A rotating quantum dot: 3 spin-polarized electrons with angular momentum 6 at coupling 2

In the 2D continuum and in oscillator units, 3 spin-polarized electrons have H = Σ (pᵢ² + rᵢ²)/2 + Σ 2/rᵢⱼ, with three pairs. Bound the lowest energy E with total angular momentum 6.

Final and intermediate bounds are rounded outwards (lower ones down, upper ones up), with their coefficients rounded in the safe direction. Gaps come from the printed bounds.

1. No repulsion. Angular momentum 6 takes at least 6 quanta, so E ≥ 6 + 3 = 9.

2. A tangent. 1/r is convex in r², so 1/r ≥ 3/(2d) − r²/(2d³) for any d > 0, which leaves a solvable oscillator. The sum of rᵢⱼ² is the particle number times the sum of squared distances from the centre of mass, so only the relative modes soften, to a frequency Ω. Here Ω² = 1 − 6/d³ and the constant is 9/d. The 6 quanta cost 1 each in the centre of mass and Ω < 1 otherwise, so with zero-point motion the oscillators give at least 1 + 8Ω. At and near the optimized d:
d = 2.7: Ω = √(1 − 6/2.7³) ≥ 0.8337 and E ≥ 1 + 8·0.8337 + 9/2.7 ≥ 11.002
d = 3: Ω = √(1 − 6/3³) ≥ 0.8819 and E ≥ 1 + 8·0.8819 + 9/3 ≥ 11.055
d = 3.8: Ω = √(1 − 6/3.8³) ≥ 0.9437 and E ≥ 1 + 8·0.9437 + 9/3.8 ≥ 10.918

3. A determinant. Fill the unit oscillator's orbitals, labelled by right and left circular quanta: (1,0) (2,0) (3,0) for all spins parallel. The pair distribution follows from the form factors ⟨a|e^(ik·r)|b⟩, quoted without e^(−x/2), where x = k²/2. Each mode contributes the Laguerre polynomial Lₙ(y) on the diagonal, and the squared modulus (m!/n!)y^(n−m)[Lₘ^(n−m)(y)]² between m < n quanta, with y = x/2. The squared form factors between different orbitals are x − x²/2 + x³/16 for (1,0)(2,0); 3x²/8 − x³/8 + x⁴/96 for (1,0)(3,0); 3x/2 − 3x²/2 + x³/2 − x⁴/16 + x⁵/384 for (2,0)(3,0).
The diagonal form factors sum to 3 − 3x + x²/2 − x³/48, whose square is 9 − 18x + 12x² − 25x³/8 + 3x⁴/8 − x⁵/48 + x⁶/2304.
Exchange removes the sum of all squared moduli, 3 − x + 5x²/4 − 13x³/24 + 11x⁴/96 − x⁵/96 + x⁶/2304.
Halving the rest, Σ⟨e^(ik·rᵢⱼ)⟩ = (3 − 17x/2 + 43x²/8 − 31x³/24 + 25x⁴/192 − x⁵/192)e^(−x). By Fourier transformation, xʲe^(−x) adds to ⟨rˢ⟩ the Gaussian's value times (−s/2)(1 − s/2)…(j − 1 − s/2).
In Σ⟨1/rᵢⱼ⟩ the powers of x count as 1, 1/2, 3/4, 15/8, … times √(π/2), which gives (3 − 17/4 + 129/32 − 155/64 + 875/1024 − 315/2048)·√(π/2) ≤ 1.3286.
Its centre of mass isn't in the ground state, so the determinant is kept whole, with the oscillator energy 9, half of it kinetic.

4. The upper bound. Stretching that state by t gives ⟨H⟩ ≤ 9/(2t²) + 9t²/2 + 2.6572/t. At t = 1.07, E ≤ 11.566.

Result: 11.055 ≤ E ≤ 11.566. The gap is 19.9% of the trial energy's rise above step 1, 2.566.

The single tangent and the same determinant at other couplings, with gaps relative to the upper bound's rise above 9:
Coupling 0.4: 9.4213 ≤ 1 + 8·√(1 − 1.2/2.9³) + 1.8/2.9 ≤ E ≤ (9/2)(1.015² + 1/1.015²) + 0.53144/1.015 ≤ 9.5276, a gap of 20.1%
Coupling 1.2: 10.2484 ≤ 1 + 8·√(1 − 3.6/2.94³) + 5.4/2.94 ≤ E ≤ (9/2)(1.04² + 1/1.04²) + 1.59432/1.04 ≤ 10.5608, a gap of 20.0%
Coupling 3: 12.0380 ≤ 1 + 8·√(1 − 9/3.1³) + 13.5/3.1 ≤ E ≤ (9/2)(1.1² + 1/1.1²) + 3.9858/1.1 ≤ 12.7875, a gap of 19.8%
Coupling 5: 13.926 ≤ 1 + 8·√(1 − 15/3.26³) + 22.5/3.26 ≤ E ≤ (9/2)(1.17² + 1/1.17²) + 6.643/1.17 ≤ 15.126, a gap of 19.6%
Coupling 10: 18.279 ≤ 1 + 8·√(1 − 30/3.6³) + 45/3.6 ≤ E ≤ (9/2)(1.3² + 1/1.3²) + 13.286/1.3 ≤ 20.488, a gap of 19.2%

Second case. 3 electrons (2 up, 1 down) have H = Σ (pᵢ² + rᵢ²)/2 + Σ 2/rᵢⱼ, with three pairs.

1. No repulsion. As in the last case.

2. A tangent. As in the last case.

3. A determinant. Fill the unit oscillator's orbitals, labelled by right and left circular quanta: (0,0) (1,0) for spin up; (5,0) for spin down. The squared form factors between different orbitals are x/2 for (0,0)(1,0).
The diagonal form factors sum to 3 − 3x + 5x²/4 − 5x³/24 + 5x⁴/384 − x⁵/3840, whose square is 9 − 18x + 33x²/2 − 35x³/4 + 185x⁴/64 − 1153x⁵/1920 + 893x⁶/11520 − 7x⁷/1152 + 41x⁸/147456 − x⁹/147456 + x¹⁰/14745600.
Exchange removes the sum of all squared moduli, 2 + x²/4 (spin up) and 1 − 5x + 35x²/4 − 20x³/3 + 505x⁴/192 − 563x⁵/960 + 89x⁶/1152 − 7x⁷/1152 + 41x⁸/147456 − x⁹/147456 + x¹⁰/14745600 (spin down).
Halving the rest, Σ⟨e^(ik·rᵢⱼ)⟩ = (3 − 13x/2 + 15x²/4 − 25x³/24 + 25x⁴/192 − 9x⁵/1280 + x⁶/7680)e^(−x).
In Σ⟨1/rᵢⱼ⟩ the powers of x count as 1, 1/2, 3/4, 15/8, … times √(π/2), which gives (3 − 13/4 + 45/16 − 125/64 + 875/1024 − 1701/8192 + 693/32768)·√(π/2) ≤ 1.6010.
Its centre of mass isn't in the ground state, so the determinant is kept whole, with the oscillator energy 9, half of it kinetic.

4. The upper bound. Stretching that state by t gives ⟨H⟩ ≤ 9/(2t²) + 9t²/2 + 3.202/t. At t = 1.09, E ≤ 12.072.

Result: 11.055 ≤ E ≤ 12.072. The gap is 33.1% of the trial energy's rise above step 1, 3.072.

The single tangent and the same determinant at other couplings, with gaps relative to the upper bound's rise above 9:
Coupling 0.4: 9.4213 ≤ 1 + 8·√(1 − 1.2/2.9³) + 1.8/2.9 ≤ E ≤ (9/2)(1.02² + 1/1.02²) + 0.6404/1.02 ≤ 9.6350, a gap of 33.7%
Coupling 1.2: 10.2480 ≤ 1 + 8·√(1 − 3.6/2.9³) + 5.4/2.9 ≤ E ≤ (9/2)(1.05² + 1/1.05²) + 1.9212/1.05 ≤ 10.8726, a gap of 33.4%
Coupling 3: 12.0380 ≤ 1 + 8·√(1 − 9/3.1³) + 13.5/3.1 ≤ E ≤ (9/2)(1.12² + 1/1.12²) + 4.803/1.12 ≤ 13.5206, a gap of 32.8%
Coupling 5: 13.924 ≤ 1 + 8·√(1 − 15/3.3³) + 22.5/3.3 ≤ E ≤ (9/2)(1.2² + 1/1.2²) + 8.005/1.2 ≤ 16.276, a gap of 32.3%
Coupling 10: 18.279 ≤ 1 + 8·√(1 − 30/3.6³) + 45/3.6 ≤ E ≤ (9/2)(1.36² + 1/1.36²) + 16.01/1.36 ≤ 22.529, a gap of 31.4%

Those upper bounds use this case's own determinant. H doesn't involve spin, so every level of the more polarized first case also occurs here, and its upper bounds carry over. At coupling 2 that improves 12.072 to E ≤ 11.566.